Partition function of an Ising spin glass on an antiprism over a 4-gon

Spins σ = ±1 on sites a to h have H = −ΣJσσ′ over 16 bonds.
J = 1: ag, bh, ce, df
J = −1: bc, bd, de, eg, gh
J = 2: ac, ah, cd, ef, fg
J = −2: ab, fh
Bound ln Z at kT = 2.

Bounds are rounded outwards (lower ones down, upper ones up), and the gaps between them come from the printed numbers.

As a trial state, keep only the tree ab, ac, ag, cd, ef, fg, fh. Correlations multiply along it, with t₁ = tanh(1/2) = 0.4621 and t₂ = tanh(1) = 0.7616, so the other bonds' J⟨σσ⟩ are: ah via gf, −2t₁t₂²; bc via a, t₂²; bd via ac, t₂³; bh via agf, t₁t₂³; ce via agf, t₁t₂³; de via cagf, −t₁t₂⁴; df via cag, t₁t₂³; eg via f, −t₂²; gh via f, t₂². Gibbs–Bogoliubov adds (t₂² − 2t₁t₂² + t₂³ + 3t₁t₂³ − t₁t₂⁴)/T to 8 ln 2 + 6 ln cosh(1) + ln cosh(1/2), so ln Z ≥ 8.739. Retuning the tree's correlations gives 9.050, with ef moving most, to 0.54.

If a random tree contains each bond with probability ρ, then H is the mean of tree models with couplings J/ρ, and convexity bounds ln Z from above. With the three trees
ag, bh, ce, df, eg, fh, gh
ab, ac, ah, bd, de, ef, fg
ac, ah, bc, cd, ef, fg, fh
equally likely, ln Z ≤ 8 ln 2 + (2/3) ln cosh(3) + (19/3) ln cosh(3/2) ≤ 12.503. Weighting all spanning trees by Π|J| makes ρ = |J| times the effective resistance: it runs from about 0.33 on bc to about 0.57 on cd. The unrounded values give 12.477.

Any n sites can hold Σρ ≤ n − 1, and within that limit the best ρ evens out |J|/ρ. The densest part is the whole graph, with Σ|J| = 23 for seven tree bonds. So ln Z ≤ 8 ln 2 + 7 ln cosh(23/14) ≤ 12.451, whatever the signs.

Splitting Z by the relative signs of some spins merges them into one, which feels the sum of their fields. Each line bounds one branch's ln Z with its own best ρ, after any constant ΣJσσ′/T among the merged spins.
a = h: field −b + 2c − 2f; 1 + 7 ln 2 + 6 ln cosh(17/12) ≤ 10.5361
a = −h: field −3b + 2c + 2f + 2g; −1 + 7 ln 2 + 6 ln cosh(7/4) ≤ 10.3717
a = h = e: field −b + 3c − d − g; 1 + 6 ln 2 + 3 ln cosh(3/2) + 2 ln cosh(1) ≤ 8.59277
a = h = −e: field −b + c + d − 4f + g; 1 + 6 ln 2 + ln cosh(2) + ln cosh(3/2) + 3 ln cosh(4/3) ≤ 9.46142
a = −h = e: field −3b + 3c − d + 4f + g; −1 + 6 ln 2 + 4 ln cosh(2) + ln cosh(3/2) ≤ 9.31434
a = −h = −e: field −3b + c + d + 3g; −1 + 6 ln 2 + 5 ln cosh(3/2) ≤ 7.43609
a = h = e = d: field −2b + 5c + f − g; 1/2 + 5 ln 2 + ln cosh(5/2) + ln cosh(3/2) + 2 ln cosh(1) ≤ 7.503
a = h = e = −d: field c − f − g; 3/2 + 5 ln 2 + 2 ln cosh(1) + 2 ln cosh(1/2) ≤ 6.074
a = h = −e = d: field −2b + 3c − 3f + g; 3/2 + 5 ln 2 + 4 ln cosh(3/2) ≤ 8.388
a = h = −e = −d: field −c − 5f + g; 1/2 + 5 ln 2 + ln cosh(5/2) + ln cosh(3/2) + 2 ln cosh(1/2) ≤ 6.875
a = −h = e = d: field −4b + 5c + 5f + g; −3/2 + 5 ln 2 + 3 ln cosh(5/2) + ln cosh(3/2) ≤ 8.262
a = −h = e = −d: field −2b + c + 3f + g; −1/2 + 5 ln 2 + 2 ln cosh(3/2) + 2 ln cosh(1) ≤ 5.545
a = −h = −e = d: field −4b + 3c + f + 3g; −1/2 + 5 ln 2 + 2 ln cosh(2) + 2 ln cosh(3/2) ≤ 7.327
a = −h = −e = −d: field −2b − c − f + 3g; −3/2 + 5 ln 2 + 2 ln cosh(3/2) + 2 ln cosh(1) ≤ 4.545
The table sums Z over these branches and those of further splits, giving each its own retuned tree for the lower bound. The spins are picked greedily for the upper bound, in an untimed search. Gaps are relative to ln Z − 8 ln 2, which by enumeration is 3.652.
spins merged | ln Z ≥ | ln Z ≤ | gap | time
ah | 9.119 | 11.151 | 56% | 0.08 s
ahe | 9.152 | 10.343 | 33% | 0.1 s
ahed | 9.182 | 9.500 | 8.7% | 0.2 s
ahedf | 9.195 | 9.210 | 0.41% | 0.2 s

Of eight rings of 3 bonds, abh, agh, cde, def and efg are frustrated; of ten rings of 4 bonds, acbh, aceg, agfh, bced and efhg are frustrated. Enumeration gives the levels −15 (×2), −13 (×4), −11 (×6), −9 (×12), … and ln Z = 9.197. Bethe's choice ρ = 1 gives 9.663, which the bounds already show to be too high. At other temperatures, without branching, ln Z is bounded as follows.
T | tree ≥ | exact | reweighted ≤
8 | 5.76 | 5.82 | 6.12
4 | 6.41 | 6.60 | 7.69
1 | 15.97 | 15.99 | 23.71
1/2 | 30.73 | 30.73 | 46.70